Spectral gap of a quantum graph with eleven vertices and 19 wires

The wires are BK, DE, DJ, GJ, HI of length 1; AB, AC, AI, BD, BG, CF, EG, EH, HK of length 2; AJ, CE, FH, FI, JK of length 3. The Hamiltonian is −d²/dx², with ψ continuous and outgoing slopes that add up to zero at each vertex, so λ₁ = 0. Bound the gap λ₂. Which wire's length matters most?

Bounds are rounded outwards (lower ones down, upper ones up). Percentages and ratios come from the printed bounds.

No single cut disconnects the graph, so rearrangement compares it with a ring of the same length 38: λ₂ ≥ π²/361 ≥ 0.0273.

From above, take ψ linear on each wire, with A = 1, B = −5, C = 6, D = −6, E = −3, F = 11, G = −7, H = 4, I = 6, J = −7, K = −4.

wire | ℓ | ∫ψ′² | ∫ψ | ∫ψ²
AB | 2 | 18 | −4 | 14
AC | 2 | 25/2 | 7 | 86/3
AI | 2 | 25/2 | 7 | 86/3
AJ | 3 | 64/3 | −9 | 43
BD | 2 | 1/2 | −11 | 182/3
BG | 2 | 2 | −12 | 218/3
BK | 1 | 1 | −9/2 | 61/3
CE | 3 | 27 | 9/2 | 27
CF | 2 | 25/2 | 17 | 446/3
DE | 1 | 9 | −9/2 | 21
DJ | 1 | 1 | −13/2 | 127/3
EG | 2 | 8 | −10 | 158/3
EH | 2 | 49/2 | 1 | 26/3
FH | 3 | 49/3 | 45/2 | 181
FI | 3 | 25/3 | 51/2 | 223
GJ | 1 | 0 | −7 | 49
HI | 1 | 4 | 5 | 76/3
HK | 2 | 32 | 0 | 32/3
JK | 3 | 3 | −33/2 | 93
all | 38 | 427/2 | 9/2 | 3451/3

With its mean removed, λ₂ ≤ (427/2)/(3451/3 − (9/2)²/38) = 97356/524309 ≤ 0.1857.

On all such functions, ∫ψ′² − 0.18∫ψ² has the diagonal (1.293, 2.08, 0.9133, 2.26, 1.853, 0.6867, 1.7, 1.853, 1.473, 2.187, 1.473) and the off-diagonals −1.03 for ℓ = 1, −0.56 for ℓ = 2 and −0.4233 for ℓ = 3. Of its pivots 1.29, 1.84, 0.639, 2.08, 1.01, 0.032, −2.80, 8.28, 4.47, 0.480, 0.246, one is negative, so these functions' gap exceeds 0.18. The rest of a general ψ vanishes at the vertices, adds its energy without a cross term, and costs at least π²/9. By Cauchy–Schwarz, 1/λ₂ ≤ 1/0.18 + 9/π², so λ₂ ≥ 0.1546. Dividing the wires into equal elements, the same two arguments give:

length | nodes | lower | upper | width/upper | time
1 | 30 | 0.1689 | 0.1719 | 1.7% | 2 ms
1/2 | 68 | 0.16934 | 0.17008 | 0.44% | 3 ms
1/4 | 144 | 0.16944 | 0.16963 | 0.11% | 10 ms
1/8 | 296 | 0.169468 | 0.169515 | 0.028% | 70 ms

On a wire of length ℓ, a solution of energy k² is fixed by its end values, which allows an exact count. The number of levels below k² is Σ⌊kℓ/π⌋ plus the number of negative Gaussian pivots of the vertex matrix with diagonal Σ cot kℓ and off-diagonals −1/sin kℓ.

Here every kℓ is below π, so only the pivots count.

k | pivots, A to K | count
0.41167 | 3.13, 4.48, 1.53, 5.07, 2.40, −0.035, 26.1, 14.1, 9.78, 1.02, 0.00075 | 1
0.41168 | 3.13, 4.48, 1.53, 5.07, 2.40, −0.035, 25.9, 14.1, 9.78, 1.02, −0.00059 | 2

The count alone gives 0.1694721 ≤ λ₂ ≤ 0.1694805, and its lower bound is 6.2 times the first one.

Shortening a wire cannot lower λ₂. Here each in turn loses a length of 1/2.

wire | trial ψ at its vertices | new λ₂ ≥ | new λ₂ ≤ | change of midpoint
CE | 6, −3 | 0.17317 | 0.17318 | +2.2%
AJ | 1, −7 | 0.17303 | 0.17304 | +2.1%
HK | 4, −4 | 0.17679 | 0.17680 | +4.3%
EH | −3, 4 | 0.17400 | 0.17401 | +2.7%
FH | 11, 4 | 0.17715 | 0.17716 | +4.5%
AB | 1, −5 | 0.17367 | 0.17368 | +2.5%
AC | 1, 6 | 0.17293 | 0.17294 | +2.0%
AI | 1, 6 | 0.17350 | 0.17351 | +2.4%
CF | 6, 11 | 0.17766 | 0.17767 | +4.8%
FI | 11, 6 | 0.17743 | 0.17744 | +4.7%
EG | −3, −7 | 0.17295 | 0.17296 | +2.1%
DE | −6, −3 | 0.17433 | 0.17434 | +2.9%
JK | −7, −4 | 0.17264 | 0.17265 | +1.9%
BG | −5, −7 | 0.17245 | 0.17246 | +1.8%
HI | 4, 6 | 0.17302 | 0.17303 | +2.1%
BD | −5, −6 | 0.17178 | 0.17179 | +1.4%
BK | −5, −4 | 0.17155 | 0.17156 | +1.2%
DJ | −6, −7 | 0.17255 | 0.17256 | +1.8%
GJ | −7, −7 | 0.17250 | 0.17252 | +1.8%

Among these, the largest rise is 4.8%, for CF.